Two protons and four neutrons in the 0d5/2 shell with a Gaussian force: bounds on the lowest I = 0, T = 1 level

Two protons and four neutrons occupy one j = 5/2 orbit, a finite basis of 12 states, as in the simplest model of ²²Ne on a ¹⁶O core. In MeV,
H = −2 n₀ − 1.8 n₁ − 1.55 n₂ − 1.36 n₃ − 1.3 n₄ − 1.68 n₅,
where n_J counts the pairs of angular momentum J = 0, …, 5 (isospin 1 for even J, 0 for odd). The pair energies come, scaled and rounded, from an attraction ∝ exp(−r²/μ²) that is the same in all partial waves, with μ = 1.5 in units of the oscillator length. Bound E, the lowest of the two levels with total spin I = 0 and isospin T = 1.

Bounds are rounded outwards (lower ones down, upper ones up), and the certificate's collected terms down. Gaps and percentages come from the printed numbers.

⟨H⟩ depends only on the mean n_J ≥ 0, so minimizing it under any conditions that every state obeys bounds E from below. There are 6·5/2 = 15 pairs, so E ≥ 15·(−2) = −30. Written as a sum over pairs, T² fixes Y = n₀ + n₂ + n₄ at T(T + 1)/2 + 3·6·4/8 = 10. Likewise I² fixes X = 2 n₁ + 6 n₂ + 12 n₃ + 20 n₄ + 30 n₅ at I(I + 1) + 6·4·j(j + 1) = 210. These sum rules give −26.30, at n₀ = 7, n₄ = 3 and n₅ = 5.

The square of the rank-k multipole operator (k = 2, …, 5) can't be negative. Recoupled into pairs, it is G_k = 6 + 2 Σ R_k(J) n_J ≥ 0, with R_k(J) = −6(−1)^J{5/2 5/2 J; 5/2 5/2 k} (a 6j symbol). The isovector one (k ≥ 1) is G′_k = 18 + 2 (Σ_(J even) − 3 Σ_(J odd)) R_k(J) n_J ≥ 0. The SO(5) quasi-spin Casimir gives n₀ = [(6 − v)(12 − v)/4 + t(t + 1) − 2]/6 at seniority v and reduced isospin t. State counting allows (v, t) = (0, 0) and (4, 0), with n₀ = 8/3 and 1/3, so 1/3 ≤ n₀ ≤ 8/3.

Of these 11 inequalities the minimum violates five. Each step imposes the violated one that raises the bound most. Only the closest runners-up are named, and bounds come from the unrounded minima.
1. G₅ = 6 − (462 n₀ − 330 n₁ + 165 n₂ − 55 n₃ + 11 n₄ − n₅)/231 is −8.12 there. Imposing G₅ ≥ 0 gives E ≥ −24.63, at n₀ = 209/49, n₁ ≈ 1.95, n₄ = 281/49 and n₅ ≈ 3.05. In its place, n₀ ≤ 8/3 would give −24.82, G′₁ (which was −17) would give −25.19 and G₃ (which was −9.5) would give −25.39.
2. G₃ = 6 − (210 n₀ + 66 n₁ − 87 n₂ − 79 n₃ + 95 n₄ − 25 n₅)/105 is −8.22 there. Imposing G₃ ≥ 0 gives E ≥ −24.30, at n₀ = 8/3, n₁ = 125/91, n₂ ≈ 3.443, n₄ = 354/91 and n₅ = 330/91. In its place, n₀ ≤ 8/3 would give −24.30.
Now all 11 hold. For a certificate, subtract the conditions with rounded multipliers, collect terms, and give all 15 pairs the lowest coefficient:
H ≥ H − 0.2005 G₅ − 0.03987 G₃ − 0.5685 (Y − 10) − 0.01325 (X − 210)
≥ 7.0252 − 2.0878 n₀ − 2.0879 n₁ − 2.0879 n₂ − 1.5968 n₃ − 2.0879 n₄ − 2.0879 n₅
≥ 7.0252 − 15·2.0879 ≥ −24.30.
Leaving out one group at a time, the linear program falls to −24.33 without the odd-rank G_k, and can spare seniority, the G′_k or the even-rank G_k.

Trial states in this sector bound E from above. The one of seniority 0, with n_J ≈ 2.67, 0.71, 2.62, 1.67, 4.71, 2.62, gives E ≤ −23.47. The best I = 0, T = 1 vector in 29 determinants (10 ms), with n_J ≈ 2.28, 1.17, 3.42, 0.76, 4.30, 3.07, gives E ≤ −23.747. (A state of greatest G₂ does as well, to two decimals.) The best vector's excess of 0.553 MeV over −24.30 comes from the certificate's terms (multiplier times value in the unrounded state), led by 0.4911·0.763 for n₃ (68%), 0.2005·0.662 for G₅ (24%) and 0.03987·0.946 for G₃ (7%). The other 1% is rounding.

For O of the form a†a†a† (T1) or a†a†a (T2), the three-body terms of O†O + OO† ≥ 0 cancel, which leaves 25 matrix conditions on the n_J, of size ≤ 6. Step 2 violates 14, above all T2 at rank 1/2 and isospin 1/2. That one implies −73 n₀ − 129 n₁ + 139 n₂ + 240 n₃ − 68 n₄ − 7 n₅ ≥ 0, where step 2 has −183, and this cut alone gives −24.17. With all 25, a minimum (uncertified) has n_J ≈ 2.31, 1.17, 3.41, 0.74, 4.28, 3.09.
conditions | E ≥ | gap | time
sum rules | −26.30 | 171% | <1 ms
linear program | −24.30 | 37% | <1 ms
+ T1 | −23.88 | 8.9% | 10 ms
+ T2 | −23.771 | 1.6% | 30 ms
Gaps to the upper bound are shares of the 1.495 MeV of binding below −22.252, the mean energy of all T = 1 states. So −23.771 ≤ E ≤ −23.747 MeV, with the lower bound from the T2 row, whose own certificate isn't printed.

Nearby spins have these numbers of levels, two lower bounds and upper bound.
I | levels | linear program | + T1, T2 | E ≤
0 | 2 | −24.30 | −23.78 | −23.74
1 | 1 | −23.54 | −23.09 | −22.48
2 | 5 | −23.90 | −23.55 | −23.36
3 | 3 | −23.47 | −23.01 | −22.68
4 | 5 | −23.70 | −23.30 | −23.07
5 | 2 | −23.21 | −22.80 | −22.23
6 | 3 | −23.03 | −22.65 | −22.50
7 | 1 | −22.83 | −22.39 | −22.00
The lowest T = 1 level lies at or below −23.74. Run on all 9 possible spins, listed or not, the linear program leaves I = 0 or 2 for it, the least bound among the rest being −23.70 at I = 4. Adding T1 and T2 proves that I = 0, the least bound among the rest being −23.55 at I = 2.